Completing the square for a linear rotor in an axial field

(a) A linear rotor has H = L² + V with V = 6 cos θ + 2 cos²θ, in units of its rotational constant. E₀ is its lowest energy with L_z = 2. Bound E₀ from below by factorizing H, and from above by a trial state.
(b) As in (a), with V = 6 cos θ + 4 cos²θ.
(c) As in (a), with V = 6 cos θ + 10 cos²θ.

Bounds are rounded outwards (lower ones down, upper ones up). Gaps, and the percentages by which bounds miss, come from the rounded numbers as printed.

(a) Writing ψ = f(θ) sin²θ e^(2iϕ) turns H into −∇² + V on f, where ∇²f = f″ + 5f′ cot θ, with weight sin⁵θ, and V gains the constant 6. With c = cos θ ∈ [−1, 1] and the constant 6 included, V = 2c² + 6c + 6.

For real W(θ), integrating ‖f′ + Wf‖² by parts gives H = A†A + U, with A = d/dθ + W and U = V + div W − W², where div W = W′ + 5W cot θ. As A†A ≥ 0, E₀ ≥ inf U, and a number lies under U if the difference can be written with no negative term.

With W = a sin θ, U = (a² + 2)c² + (6a + 6)c + 6 − a², and inf U is largest near a = −0.785. For W = −(3/4) sin θ,
  div W = −9c/2 and W² = 9/16 − 9c²/16
  U = 41c²/16 + 3c/2 + 87/16
  U − 26/5 = 41c²/16 + 3c/2 + 19/80 = (41/16)(c + 12/41)² + 59/3280 ≥ 0
so E₀ ≥ 26/5 = 5.2.

Upper bound. The mean energy of any trial state is at least E₀. Take f = 1 − 4c/5, so that f′ = (4/5) sin θ. Averaging over the normalized measure, ⟨cⁿ⁺²⟩/⟨cⁿ⟩ = (n + 1)/(n + 7) and odd moments vanish, so ⟨c²⟩ = 1/7 and ⟨c⁴⟩ = 1/21. Then
  norm = ⟨16c²/25 − 8c/5 + 1⟩ = 16/175 + 1 = 191/175
  kinetic = ⟨−16c²/25 + 16/25⟩ = −16/175 + 16/25 = 96/175
  potential = ⟨32c⁴/25 + 16c³/25 − 94c²/25 − 18c/5 + 6⟩ = 32/525 − 94/175 + 6 = 116/21
and E₀ ≤ (96/175 + 116/21)/(191/175) = 3188/573 < 5.5637.

A more flexible state does better. Take f = 1 − 7c/8 + c²/8, so that f′ = (7/8 − c/4) sin θ. With ⟨c⁶⟩ = 5/231 as well,
  norm = ⟨c⁴/64 − 7c³/32 + 65c²/64 − 7c/4 + 1⟩ = 1/1344 + 65/448 + 1 = 55/48
  kinetic = ⟨−c⁴/16 + 7c³/16 − 45c²/64 − 7c/16 + 49/64⟩ = −1/336 − 45/448 + 49/64 = 445/672
  potential = ⟨c⁶/32 − 11c⁵/32 + 13c⁴/16 + 41c³/32 − 77c²/32 − 9c/2 + 6⟩ = 5/7392 + 13/336 − 11/32 + 6 = 7017/1232
and E₀ ≤ (445/672 + 7017/1232)/(55/48) = 46997/8470 < 5.5487.

So 5.2000 ≤ E₀ ≤ 5.5487, a gap of 3.7% of the height above the bottom of the well (9.55). Numerically (uncertified) E₀ ≈ 5.54567. On the same scale the lower bound misses it by 3.6%, and the upper bounds 5.5637 and 5.5487 by 0.19% and 0.032%. In the numerical state, ⟨A†A⟩ makes up 5% of E₀ − 26/5 and ⟨U − 26/5⟩ the other 95%.

(b) With c = cos θ ∈ [−1, 1] and the constant 6 included, V = 4c² + 6c + 6.

With W = a sin θ, U = (a² + 4)c² + (6a + 6)c + 6 − a², and inf U is largest near a = −0.679. For W = −(2/3) sin θ,
  div W = −4c and W² = 4/9 − 4c²/9
  U = 40c²/9 + 2c + 50/9
  U − 213/40 = 40c²/9 + 2c + 83/360 = (40/9)(c + 9/40)² + 1/180 ≥ 0
so E₀ ≥ 213/40 = 5.325.

Upper bound. Take f = 1 − 3c/4, so that f′ = (3/4) sin θ. Averaging over the normalized measure, ⟨cⁿ⁺²⟩/⟨cⁿ⟩ = (n + 1)/(n + 7) and odd moments vanish, so ⟨c²⟩ = 1/7 and ⟨c⁴⟩ = 1/21. Then
  norm = ⟨9c²/16 − 3c/2 + 1⟩ = 9/112 + 1 = 121/112
  kinetic = ⟨−9c²/16 + 9/16⟩ = −9/112 + 9/16 = 27/56
  potential = ⟨9c⁴/4 − 21c³/8 − 13c²/8 − 3c + 6⟩ = 3/28 − 13/56 + 6 = 47/8
and E₀ ≤ (27/56 + 47/8)/(121/112) = 712/121 < 5.8843.

So 5.3250 ≤ E₀ ≤ 5.8843, a gap of 6.9% of the height above the bottom of the well (8.13). Numerically (uncertified) E₀ ≈ 5.87835. On the same scale the lower bound misses it by 6.8%, and the upper by 0.073%. In the numerical state, ⟨A†A⟩ makes up 7% of E₀ − 213/40 and ⟨U − 213/40⟩ the other 93%.

(c) With c = cos θ ∈ [−1, 1] and the constant 6 included, V = 10c² + 6c + 6.

With W = a sin θ, U = (a² + 10)c² + (6a + 6)c + 6 − a², and inf U is largest near a = −0.474. For W = −(1/2) sin θ,
  div W = −3c and W² = 1/4 − c²/4
  U = 41c²/4 + 3c + 23/4
  U − 11/2 = 41c²/4 + 3c + 1/4 = (41/4)(c + 6/41)² + 5/164 ≥ 0
so E₀ ≥ 11/2 = 5.5.

With W = (bc + a) sin θ, U = b²c⁴ + 2abc³ + (a² − b² + 7b + 10)c² + (−2ab + 6a + 6)c − a² − b + 6, and inf U is largest near a = −0.716 and b = −1.23. For W = (−123c/100 − 18/25) sin θ,
  div W = −861c²/100 − 108c/25 + 123/100 and W² = −15129c⁴/10000 − 1107c³/625 + 1989c²/2000 + 1107c/625 + 324/625
  U = 15129c⁴/10000 + 1107c³/625 + 791c²/2000 − 57c/625 + 16779/2500
  U − 3353/500 = (c + 2/3)²[(15129/10000)(c − 10/123)² + 939/365000] + (45/1168)(c + 4/225)² ≥ 0
so E₀ ≥ 3353/500 = 6.706.

Upper bound. Take f = 1 − 2c/3, so that f′ = (2/3) sin θ. Averaging over the normalized measure, ⟨cⁿ⁺²⟩/⟨cⁿ⟩ = (n + 1)/(n + 7) and odd moments vanish, so ⟨c²⟩ = 1/7 and ⟨c⁴⟩ = 1/21. Then
  norm = ⟨4c²/9 − 4c/3 + 1⟩ = 4/63 + 1 = 67/63
  kinetic = ⟨−4c²/9 + 4/9⟩ = −4/63 + 4/9 = 8/21
  potential = ⟨40c⁴/9 − 32c³/3 + 14c²/3 − 2c + 6⟩ = 40/189 + 2/3 + 6 = 1300/189
and E₀ ≤ (8/21 + 1300/189)/(67/63) = 1372/201 < 6.826.

A more flexible state does better. Take f = 1 − 2c/3 − c²/3, so that f′ = (2c/3 + 2/3) sin θ. With ⟨c⁶⟩ = 5/231 as well,
  norm = ⟨c⁴/9 + 4c³/9 − 2c²/9 − 4c/3 + 1⟩ = 1/189 − 2/63 + 1 = 184/189
  kinetic = ⟨−4c⁴/9 − 8c³/9 + 8c/9 + 4/9⟩ = −4/189 + 4/9 = 80/189
  potential = ⟨10c⁶/9 + 46c⁵/9 + 10c⁴/9 − 12c³ + 2c²/3 − 2c + 6⟩ = 50/2079 + 10/189 + 2/21 + 6 = 12832/2079
and E₀ ≤ (80/189 + 12832/2079)/(184/189) = 1714/253 < 6.775.

So 6.706 ≤ E₀ ≤ 6.775, a gap of 0.90% of the height above the bottom of the well (7.66). Numerically (uncertified) E₀ ≈ 6.7571. On the same scale the lower bounds 5.500 and 6.706 miss it by 16% and 0.67%, and the upper bounds 6.826 and 6.775 by 0.90% and 0.23%. In the numerical state, and for the last W, ⟨A†A⟩ makes up 2% of E₀ − 3353/500 and ⟨U − 3353/500⟩ the other 98%.